Bounds on the addition energy of a 12-site piece of the triangular lattice in the Hubbard model

The sites, with one orbital each, lie on a triangular grid:

   1   2
     3       4   5
       6   7   8
 9  10  11
  12

The 17 nearest-neighbour bonds are 1–2–3, 4–5, 6–7–8, 9–10–11, 1–3, 3–6, 4–7, 4–8, 5–8, 6–10, 6–11, 7–11, 9–12 and 10–12. The Hamiltonian is H = −t Σ hᵢⱼ + U Σ nᵢ↑nᵢ↓, where hᵢⱼ = Σσ (c†ᵢσ cⱼσ + h.c.) hops along a bond. Here t = −1 and U = 12, so energies are in units of |t|.

E(N) is the lowest energy of this finite lattice model with N electrons and any spin. We bound Δ = E(9) + E(7) − 2E(8).

Bounds are rounded outwards (lower ones down, upper ones up). Differences and percentages come from the printed numbers.

The one-electron levels are −2.202, −1.592, −1.316, −1 (three times), −0.509, −0.259, 1.280, 2.044, 2.375 and 3.178, so eight free electrons leave an open shell, with two in the three orbitals at −1.

energy | N = 7 | N = 8 | N = 9 | second difference
free electrons | −11.220 | −12.220 | −13.220 | 0.000
least interaction energy | 0 | 0 | 0 | 0
best determinant found (upper bounds) | −8.618 | −8.884 | −7.597 | 1.553
Lanczos vector (upper bounds) | −8.787 | −9.103 | −8.374 | 1.045

The Lanczos vectors have spins 3/2, 2 and 3/2. To prove Δ > 0, lower bounds on E(7) and E(9) must add up to more than 2×(−9.103) = −18.206. For each N we minimize ⟨H⟩ over moments for which ⟨A†B⟩ is a positive semidefinite matrix and ⟨A†(Σnᵢ − N)⟩ = 0, averaging over the eight permutations of the sites that preserve H, and verify the dual solution in interval arithmetic. For N = 7 and 9 every multiplet has a member with total Sᶻ = ½, so that is fixed too. Rung 0 draws A and B from 1, cᵢσ, nᵢ, nᵢ↑nᵢ↓, cᵢ↑cᵢ↓ and the spins Sᵢ, and each later rung adds a family, all together with adjoints, spin-rotated images and i ↔ j.

rung | added | most moments | seconds | E(7) ≥ | E(8) ≥ | E(9) ≥ | Δ ≥ | Δ ≤
0 | – | 525 | 0.6 | −11.211 | −12.211 | −13.211 | −6.216 | 7.261
1 | nᵢ↓cᵢ↑ on the 12 sites | 753 | 0.9 | −10.087 | −10.945 | −11.113 | −2.994 | 4.729
2 | Sᶻᵢcⱼ↑ + S⁻ᵢcⱼ↓ on the 17 bonds | 1952 | 7.7 | −9.337 | −9.629 | −9.111 | −0.242 | 2.097
3 | Sᶻᵢcₖ↑ + S⁻ᵢcₖ↓ on the 15 pairs i, k two bonds apart | 3807 | 44 | −9.226 | −9.556 | −9.045 | −0.065 | 1.951
4 | Sᵢ×Sⱼ on the 17 bonds | 3953 | 48 | −9.226 | −9.556 | −9.045 | −0.065 | 1.951

No rung decides the sign of Δ, which the trial states put at 1.045. The last brackets on the three energies are 0.439, 0.453 and 0.671 wide, which makes that on Δ 2.016 wide, or 193% of the trial states' |Δ|.

Rung 2 gives these bounds when it is told less about the sector.

rung 2 with | E(7) ≥ | E(8) ≥ | E(9) ≥ | Δ ≥ | Δ ≤
no condition on Sᶻ | −9.339 | −9.629 | −9.116 | −0.249 | 2.097
only ⟨Σnᵢ⟩ = N | −9.341 | −9.629 | −9.117 | −0.252 | 2.097

These are some of the last rung's uncertified moments, with the symmetry-averaged trial states' in brackets.

moment | N = 7 | N = 8 | N = 9
⟨n₁⟩ | 0.616 (0.625) | 0.674 (0.672) | 0.744 (0.701)
⟨n₃⟩ | 0.550 (0.590) | 0.654 (0.668) | 0.701 (0.676)
⟨n₄⟩ | 0.660 (0.681) | 0.701 (0.700) | 0.747 (0.757)
⟨n₅⟩ | 0.507 (0.412) | 0.638 (0.629) | 0.792 (0.823)
⟨n₆⟩ | 0.543 (0.563) | 0.676 (0.687) | 0.748 (0.779)
⟨n₇⟩ | 0.516 (0.456) | 0.634 (0.641) | 0.732 (0.738)
⟨n₉⟩ | 0.600 (0.597) | 0.652 (0.649) | 0.775 (0.775)
Σ⟨nᵢ↑nᵢ↓⟩ | 0.016 (0.018) | 0.031 (0.038) | 0.061 (0.082)

Around other electron numbers, rung 2 gives:

N | E(N) ≥ | E(N) ≤ | Δ ≥ | trial Δ | Δ ≤
4 | −6.559 | −6.270 | – | – | –
5 | −7.552 | −7.246 | −0.601 | 0.031 | 0.643
6 | −8.534 | −8.191 | −0.507 | 0.349 | 1.035
7 | −9.337 | −8.787 | −0.589 | 0.280 | 1.380
8 | −9.629 | −9.103 | −0.242 | 1.045 | 2.097
9 | −9.111 | −8.374 | −0.811 | 0.781 | 2.255
10 | −7.930 | −6.864 | −1.557 | 0.106 | 2.238
11 | −6.174 | −5.248 | −0.777 | 0.661 | 2.513
12 | −3.343 | −2.971 | – | – | –